Rydberg blockade on a 26-site patch of the honeycomb lattice, at detuning Δ = 1

26 atoms sit on a triangular grid of spacing 1 (dots are empty):
   1   2   .   3   4   .   .
 .   .   5   6   .   7   8
   9  10   .  11  12   .  13
14   .  15  16   .  17  18
  19  20   .  21  22   .   .
23   .  24  25   .   .   .
   .   .   .  26   .   .   .
A radius of 1.3 blockades 31 pairs. No such pair may be doubly excited. In units of half the Rabi frequency, H = −Σ σˣᵢ − Δk on the allowed configurations, where k counts excited atoms and Δ = 1. Bound the lowest energy E₀.

Bounds, including those on Hψ/ψ, ⟨k⟩ and the cliques' levels, are rounded outwards (lower ones down, upper ones up). Widths come from the printed bounds.

Keeping the blockade only inside the cliques {1,2}, {3,4}, {5,10}, {6,11}, {7,12}, {8,13}, {9,14}, {15,16}, {17,18}, {19,23}, {20,24}, {21,22}, {25,26} enlarges the space, which can only lower the energy. Each clique is then a superatom whose drive grows as √size, with lowest level −(1 + √(1 + 4×2))/2 = −2, so E₀ ≥ −13×2 = −26.

Off-diagonal elements are ≤ 0, so E₀ ≥ min Hψ/ψ for any ψ > 0 (Barta). The N(k) configurations with k excitations leave at most F(k) atoms free to be excited. Take ψ = 1ᵏ. Then Hψ/ψ (last column) is lowest for an excited set that leaves the most free:
k | N | F | −k − k − F ≥
0 | 1 | 26 | −26
1 | 26 | 24 | −26
2 | 294 | 22 | −26
3 | 1905 | 20 | −26
4 | 7846 | 18 | −26
5 | 21,543 | 16 | −26
6 | 40,246 | 13 | −25
7 | 51,318 | 11 | −25
8 | 44,201 | 9 | −25
9 | 25,114 | 7 | −25
10 | 9036 | 6 | −26
11 | 1919 | 4 | −26
12 | 211 | 2 | −26
13 | 9 | 0 | −26
So this ψ gives E₀ ≥ −26.00. From above, ψ = 1.1ᵏ weights the rows by N×1.21ᵏ ≈ 1, 31.5, 430, 3375, 16,819, 55,877, 126,309, 194,880, 203,102, 139,632, 60,790, 15,621, 2078, 107. The unrounded weights give ⟨k⟩ ≥ 7.5297, so E₀ ≤ −(1 + 2/1.1)⟨k⟩ ≤ −21.22.

Now let ψ be any function of k. Barta gives E₀ ≥ −25.36 if every ratio r(k) = ψ(k+1)/ψ(k) has F(k)r(k) ≤ 25.36 − k − k/r(k−1). Rounding each down:
  r(0) = 25.36/26 → 0.9753
  r(1) = (25.36 − 1 − 1/0.9753)/24 → 0.9722
  r(2) = (25.36 − 2 − 2/0.9722)/22 → 0.9683
  r(3) = (25.36 − 3 − 3/0.9683)/20 → 0.963
  r(4) = (25.36 − 4 − 4/0.963)/18 → 0.9559
  r(5) = (25.36 − 5 − 5/0.9559)/16 → 0.9455
  r(6) = (25.36 − 6 − 6/0.9455)/13 → 1.001
  r(7) = (25.36 − 7 − 7/1.001)/11 → 1.0333
  r(8) = (25.36 − 8 − 8/1.0333)/9 → 1.0686
  r(9) = (25.36 − 9 − 9/1.0686)/7 → 1.1339
  r(10) = (25.36 − 10 − 10/1.1339)/6 → 1.0901
  r(11) = (25.36 − 11 − 11/1.0901)/4 → 1.0672
  r(12) = (25.36 − 12 − 12/1.0672)/2 → 1.0578
and finally 25.36 − 13 − 13/1.0578 ≈ 0.070 ≥ 0. This is a tridiagonal eigenproblem with squared off-diagonals (k+1)F(k) = 26, 48, 66, 80, 90, 96, 91, 88, 81, 70, 66, 48, 26. Rayleigh's upper bound replaces F(k) by its mean (k+1)N(k+1)/N(k), giving 26, 2²×294/26 ≈ 45.2, 3²×1905/294 ≈ 58.3, 4²×7846/1905 ≈ 65.9, 5²×21543/7846 ≈ 68.6, 6²×40246/21543 ≈ 67.3, 7²×51318/40246 ≈ 62.5, 8²×44201/51318 ≈ 55.1, 9²×25114/44201 ≈ 46.0, 10²×9036/25114 ≈ 36.0, 11²×1919/9036 ≈ 25.7, 12²×211/1919 ≈ 15.8, 13²×9/211 ≈ 7.21.

Barta's and Rayleigh's bounds, each optimized separately, with parameters counted after symmetry and widths relative to the 9.2791 that driving provably gains below −13:
  ψ(k), from the two tridiagonal eigenvalues (13 parameters): [−25.3590, −21.2709], 44%
  a factor per excited atom (26 parameters, 2 s): [−26.0000, −22.2265], 41%
  × a function of k (38 parameters, 4 s): [−25.1565, −22.2293], 32%
  × a factor per free atom (61 parameters, 23 s): [−23.1052, −22.2679], 9.0%
  × pair factors at distance 2 in the blockade graph (100 parameters, 79 s): [−22.9187, −22.2689], 7.0%
  eigenvector (all 203,669 configurations, 1 s): [−22.2792, −22.2791]

Eigenvectors also give E₀ ≥ −20.2344 at Δ = 0.75 and −24.5472 at 1.25. By concavity in Δ, the ground state's ⟨k⟩ lies between 4(22.2791 − 20.2344) = 8.1788 and 4(24.5472 − 22.2791) = 9.0724.